Ranking 4 shapes of H₆⁵⁺

Shape I: Sites 1–6 are fixed at (0,0,0), (1,1,0), (1,2,1), (2,0,0), (2,1,1) and (3,2,1), in units of 2.2/√2.
Shape II: Sites 1–6 are fixed at (0,1,0), (0,1,2), (1,0,0), (1,0,2), (1,1,1) and (2,2,1), in units of 2.2/√2.
Shape III: Sites 1–6 are fixed at (0,1,0), (1,0,0), (1,1,1), (2,2,1), (2,3,2) and (3,2,2), in units of 2.2/√2.
Shape IV: Sites 1–6 are fixed at (0,1,1), (1,1,0), (2,0,0), (2,2,0), (3,1,0) and (4,1,1), in units of 2.2/√2.
Each site holds a proton. An electron in ℝ³ has H = −½Δ − Σ Zᵢ/rᵢ in atomic units, Zᵢ being the 6 charges and rᵢ its distances to them. How do I, II, III and IV rank by the ground energy E, and by E + U with the nuclear repulsion U?

Bounds are rounded outwards (lower ones down, upper ones up). Differences and the percentage come from the printed bounds.

First, each one's point group, its repulsion, and the upper bound from an atomic orbital exp(−Zᵢrᵢ) on the best site:
I (Ci): U = 7/2.2 + 2/√9.68 + 5/√14.52 + 1/√33.88 is in [5.3086, 5.3087]. Site 2 feels the potential 4/2.2 + 1/3.81 ≈ 2.08, and gives E ≤ −2.50.
II (C₂v): U = 7/2.2 + 2/√9.68 + 6/√14.52 is in [5.3992, 5.3993]. Site 5 feels the potential 5/2.2 ≈ 2.27, and gives E ≤ −2.68.
III (C₂h): U = 7/2.2 + 4/√14.52 + 2/√29.04 + 2/√33.88 is in [4.9462, 4.9463]. Site 3 feels the potential 3/2.2 + 2/3.81 ≈ 1.89, and gives E ≤ −2.33.
IV (C₂v): U = 6/2.2 + 2/√9.68 + 4/√14.52 + 2/√24.2 + 1/√38.72 is in [4.9870, 4.9871]. Site 2 feels the potential 3/2.2 + 1/3.11 + 1/4.92 ≈ 1.89, and gives E ≤ −2.33.

By Lieb's monotonicity theorem, E can't fall if none of the 15 distances shrinks. No matching of equal nuclei does that for any two of I, II, III and IV.

Write E = −k²/2. Relative to −½Δ + k²/2, each k/rᵢ has the eigenvalue 1/n on the nth shell of Sturmians (hydrogen orbitals with exponent k) about its site. Raising these to 1/(N+1) past shell N can only strengthen the attraction, and dropping them only weaken it, so finite matrices enclose E (Birman–Schwinger). The table has these enclosures, and how many of the 6 pairs they order.
N | I | II | III | IV | by E | by E+U | time
2 | [−3.69, −1.66] | [−3.68, −1.67] | [−3.66, −1.49] | [−3.66, −1.54] | 0 | 0 | 0.1 s
4 | [−2.84, −2.50] | [−2.86, −2.59] | [−2.66, −2.17] | [−2.71, −2.29] | 0 | 0 | 0.1 s
6 | [−2.777, −2.723] | [−2.815, −2.778] | [−2.55, −2.43] | [−2.619, −2.534] | 5 | 4 | 0.2 s
8 | [−2.767, −2.746] | [−2.806, −2.789] | [−2.523, −2.491] | [−2.605, −2.577] | 6 | 6 | 0.5 s
10 | [−2.763, −2.752] | [−2.8029, −2.7941] | [−2.518, −2.502] | [−2.600, −2.586] | 6 | 6 | 1.9 s

With the best bounds above, the differences in E are I − II in [0.031, 0.051], IV − I in [0.152, 0.177] and III − IV in [0.068, 0.098]. So II < I < IV < III. The widest enclosure is 5.8% of the least difference between II and III, 0.2761. The differences in E + U are III − IV in [0.027, 0.058], I − III in [0.101, 0.129] and II − I in [0.039, 0.060]. So IV < III < I < II. IV beats III although its nuclei repel more.